The 5fδ level of FeH²⁶⁺ at R = 0.3 bohr

An electron in ℝ³ has H = −½Δ − 26/r_A − 1/r_B in atomic units, with A and B fixed 0.3 apart. In ξ = (r_A+r_B)/0.3 and η = (r_B−r_A)/0.3, 5fδ has axial angular momentum m = 2, one node in ξ and one node in η. We enclose the 5fδ eigenvalue E.

Bounds are rounded outwards (lower ones down, upper ones up). Gaps and percentages come from the printed numbers, unless stated otherwise.

At R = 0 the level is the 5f state of charge 27, at −729/50. 4dδ and 5fδ never cross, so at large R they end at −169/8 (n = 4 on A) and −338/25 (n = 5 on A), 5fδ with parabolic numbers n₁ = 1, n₂ = 1. The united-atom series −729/50 estimates −14.580, without proof.

With E = −(200/9)p², 2r_Ar_B(H−E) splits into
X = −∂(ξ²−1)∂ + 4/(ξ²−1) + p²(ξ²−1) − 8.1ξ on ξ > 1 and Y = −∂(1−η²)∂ + 4/(1−η²) + p²(1−η²) − 7.5η on |η| < 1.
Let α be X's second eigenvalue, and β Y's second. Both grow with p, and they cancel at the p of 5fδ. So any p and λ with α ≥ λ ≥ −β prove E ≥ −(200/9)p², and the reverse inequalities prove the reverse.

For a lower bound take p = 0.812 and λ = −12.3, and put ν = 8.1/2p = 2025/406 and x = 1.624(ξ−1). Expand in Laguerre functions, f = x e^(−x/2) Σ cₖLₖ⁽²⁾(x), whose squared norms go as the binomials C(k+2,2). X is the diagonal 3.248(k+3/2) − ν(ν−1) − 8.1, plus D†D with D = x d/dx + x/2 − 1619/406, minus 3.248/(x+3.248). D†D is a sum of squares that link neighbouring k. The last term is −1 plus more squares, since f²x/(x+3.248) is the minimum of (f−d)² + xd²/3.248 over a second series d with coefficients dₖ. Dropping the squares that reach k ≥ 4 can only lower X + 12.3. It leaves a diagonal tail ≥ 1.17 and this form, exact in the proof and rounded here:
−11.82c₀² − 25.71c₁² − 31.93c₂² − 20.73c₃² + (2.988c₀ + 3c₁)² + 3(1.988c₁ + 4c₂)² + 6(0.9877c₂ + 5c₃)² + (c₀ − d₀)² + 3(c₁ − d₁)² + 6(c₂ − d₂)² + 10(c₃ − d₃)² + 0.9236(d₀ − d₁)² + 3.695(d₁ − d₂)² + 9.236(d₂ − d₃)².
Gaussian elimination, here and below on the exact form, gives the pivots 1.92 (d₀), −2.41 (c₀), 7.27 (d₁), 28.3 (c₁), 16.8 (d₂), 6.91 (c₂), 13.5 (d₃), 12.1 (c₃). Each negative one counts an eigenvalue under λ, and with one negative pivot, α ≥ −12.3.

On series Σ (2l+1)uₗPₗ⁽²⁾(η) of associated Legendre functions, Y − 12.3 has the form Σ C(l+2,4)[(2l+1)(l²+l−19.8)uₗ² + 7.5(l+3)(uₗ−uₗ₊₁)² + 0.659344(l+3)(l+4)(uₗ−uₗ₊₂)²/(2l+3)]. Dropping the squares that reach l ≥ 7 leaves a tail ≥ 36.2 and this symmetric 5×5 band matrix:
l | diagonal | to l+1 | to l+2 | pivot
2 | −28.67 | −37.5 | −2.826 | −28.7
3 | 4.885 | −225 | −15.38 | 53.9
4 | 1093 | −787.5 | −50.35 | 185
5 | 6830 | −2100 | – | 2909
6 | 22352 | – | – | 20470
With one negative pivot, β ≥ 12.3 and E ≥ −(200/9)(0.812)² ≥ −14.66.

For an upper bound keep every square, but set the coefficients with k ≥ 4 or l ≥ 7 to zero, which can only raise α and β. At p = 0.807, λ = −12.4 and ν = 1350/269, X + 12.4 gives
−12.03c₀² − 26.39c₁² − 33.42c₂² − 23.42c₃² + (3.019c₀ + 3c₁)² + 3(2.019c₁ + 4c₂)² + 6(1.019c₂ + 5c₃)² + 10(0.01859c₃)² + (c₀ − d₀)² + 3(c₁ − d₁)² + 6(c₂ − d₂)² + 10(c₃ − d₃)² + 0.9294(d₀ − d₁)² + 3.717(d₁ − d₂)² + 9.294(d₂ − d₃)² + 18.59d₃²,
with pivots 1.93 (d₀), −2.43 (c₀), 7.29 (d₁), 28.4 (c₁), 16.9 (d₂), 5.24 (c₂), 31.9 (d₃), −41.8 (c₃), so α < −12.4. Y − 12.4 gives Σ C(l+2,4)[(2l+1)(l²+l−19.9)uₗ² + 7.5(l+3)(uₗ−uₗ₊₁)² + 0.651249(l+3)(l+4)(uₗ−uₗ₊₂)²/(2l+3)]:
l | diagonal | to l+1 | to l+2 | pivot
2 | −29.21 | −37.5 | −2.791 | −29.2
3 | 1.196 | −225 | −15.20 | 49.3
4 | 1079 | −787.5 | −49.73 | 85.2
5 | 6917 | −2100 | – | −1684
6 | 27259 | – | – | 31244
With 2 negative pivots, β < 12.4 and E < −14.47.

Keeping N Laguerre and L Legendre terms, and tuning p, gives these bounds on E. The spreads are the distances between the two bounds on α, and on β, at the true p.
N | L | α spread | β spread | lower | upper | gap/(−E) | time
0 | 0 | – | – | −33.3 | none | – | 5 ms
3 | 3 | 3 | 2 | −16.6 | −14.1 | 17% | 7 ms
4 | 5 | 3×10⁻⁷ | 0.003 | −14.5636 | −14.5612 | 0.016% | 7 ms
4 | 7 | 3×10⁻⁷ | 5×10⁻⁷ | −14.56132755 | −14.56132691 | 4.4×10⁻⁶% | 10 ms
The first row, with no squares, solves 10p + 4.05/p − 16.4025/p² = 4.6. With long cuts but one whole group of squares omitted, the bound is −23.1 without 7.5(1−η) (59% too low), −20.6 without D†D (41% too low), −15.01 without the differences of the dₖ (3.1% too low) and −14.95 without p²(1−η²) (2.7% too low). The estimate −14.580 was 0.13% too low.

Uncertified, the eigenfunctions of X and Y for 5fδ have ⟨ξ⟩ = 4.592, ⟨ξ²⟩ = 28.94, ⟨η⟩ = 0.036 and ⟨η²⟩ = 0.289. So ⟨1/r_A⟩ = (20/3)(4.592 + 0.036)/(28.94 − 0.289) = 1.08, ⟨1/r_B⟩ = (20/3)(4.592 − 0.036)/(28.94 − 0.289) = 1.06. Their unrounded values give ⟨−½Δ⟩ = 14.5 and, by the virial theorem, dE/dR = 0.20.

Changing the number of ξ nodes from 1, cuts that reach a gap of 0.01% before rounding give:
level | ξ, η nodes | p | N | L | E
4fδ | 0, 1 | 1.0 | 3 | 6 | [−22.748, −22.747]
5fδ | 1, 1 | 0.81 | 4 | 6 | [−14.562, −14.561]
6fδ | 2, 1 | 0.67 | 9 | 5 | [−10.115, −10.113]
7fδ | 3, 1 | 0.58 | 16 | 5 | [−7.4321, −7.4315]
8fδ | 4, 1 | 0.51 | 25 | 5 | [−5.6907, −5.6904]
Written as −729/(2(n−δ)²), their midpoints have the quantum defects δ ≈ −0.003, −0.003, −0.003, −0.003 and −0.003.